Casimir inequalities for a spin-1 Heisenberg strip with three sites, one triangle and one pendant spin per cell

Each cell n ∈ ℤ has spins aₙ, bₙ and cₙ of length 1 (ħ = 1), and

H = Σₙ [aₙ·bₙ + aₙ·cₙ + cₙ·aₙ₊₁ + aₙ·aₙ₊₁].

Bound the ground-state energy per cell, e, in exact rationals by adding angular momenta.

Bounds and percentage ranges are rounded outwards (lower ends down, upper ends up). The gap and percentages come from the printed bounds.

Averaged over n, let x = ⟨aₙ·bₙ⟩, y = ⟨aₙ·cₙ + cₙ·aₙ₊₁⟩/2 and z = ⟨aₙ·aₙ₊₁⟩, so that e = x + 2y + z. A block here is two groups of spins, with one coupling inside each and one between them. The pairs in a group of total length A add up to [A(A + 1) − Σs(s + 1)]/2, and groups of lengths A ≥ B have a scalar product in [−B(A + 1), AB]. A block's lowest level, averaged over its images under the lattice's symmetries, is a linear inequality on the means, and a linear program combines these.

Single bonds give x ≥ −2, y ≥ −2 and z ≥ −2, so e ≥ −2 − 4 − 2 = −8.

Blocks of three spins:
- (a₁ + c₁ + a₂)² ≥ 0 puts its three pairs' sum at or above (0 − 3×2)/2, so 2y + z ≥ −3 (the last optimum had −6).
Then e = x + (2y + z) ≥ −2 − 3 = −5. An optimal point is x = −2, y = −1, z = −1. Such blocks of four, five or six gain nothing in x, y and z alone.

Bring in the uncoupled p = ⟨bₙ·cₙ + cₙ·bₙ₊₁⟩/2 and q = ⟨aₙ·bₙ₊₁ + bₙ·aₙ₊₁⟩/2, which must cancel in the end:
- With b₁ + c₁ + a₂ of length 0, 1, 2 or 3, 2 a₁·(b₁ + c₁ + a₂) + b₁·c₁ + b₁·a₂ + c₁·a₂ is at least 0 − 3 = −3, −4 − 2 = −6, −6 + 0 = −6 or −8 + 3 = −5, so 2x + 3y + 2z + p + q ≥ −6.
- With c₁ + a₂ of length 0, 1 or 2, −b₁·(c₁ + a₂) + c₁·a₂ is at least 0 − 2 = −2, −1 − 1 = −2 or −2 + 1 = −1, so y − p − q ≥ −2.
Then e = (1/2)(2x + 3y + 2z + p + q) + (1/2)(y − p − q) ≥ −3 − 1 = −4. An optimal point is x = −3/2, y = −5/4, z = 0, p = 1, q = −1/4.

All two-group blocks of up to six among seven consecutive spins (ordered a₁, b₁, c₁, a₂, …), with 13 unknowns, give e ≥ −3.8899 from 12 inequalities, a separate certificate that is not printed. The uncoupled p and q were picked with hindsight, by trying subsets of the means in this program's certificate.

From above, take products of blocks in which two groups at full length are coupled to their least total spin. The projection theorem gives the moments, and a bond between blocks has their product. Periods of 1, 2 and 3 cells were searched.
- Single spins, repeated every cell: point a₁ up and b₁, c₁ down. Then x = −1, y = −1 and z = 1, so e ≤ −2.
- Pairs, repeated every two cells: couple a₂ with b₂ to a singlet, so that ⟨a₂·b₂⟩ = −2; point a₁ up and b₁, c₁, c₂ down. Then x = (−1 − 2)/2 = −3/2, y = (2×0 − 2×1)/4 = −1/2 and z = 0, so e ≤ −5/2 = −2.5.
- Up to five spins, repeated every cell: couple b₁ + c₁ (spin 2) with a₁ to total spin 1, pointing up, so that, for example, ⟨a₁·b₁⟩ = −3/2, ⟨bᶻ₁⟩ = 3/4 and ⟨aᶻ₁⟩ = −1/2. Then x = −3/2, y = (−3/8 − 3/2)/2 = −15/16 and z = 1/4, so e ≤ −25/8 = −3.125.

Numerically, locally translation-invariant density matrices on 7 spins certify e ≥ −3.495 (0.6 s for the best cluster tried), and a matrix-product state of bond dimension 32 certifies e ≤ −3.469 (0.8 s). The gap between the rational bounds −3.8899 (from all two-group blocks) and −25/8 is 0.765, about 22% of |e| ≈ 3.469. By the numerical bounds, the rational lower bound's own error is 51 to 56% of that gap.

The matrix-product state has x = −1.550, y = −0.917, z = −0.086, p = 0.744 and q = 0.009 (uncertified). Its excess over −4 is the sum of each inequality's slack times its multiplier:

inequality | slack | multiplier | product
2x + 3y + 2z + p + q ≥ −6 | 0.730 | 1/2 | 0.365
y − p − q ≥ −2 | 0.330 | 1/2 | 0.165

These products, from the rounded means, add up to 0.530.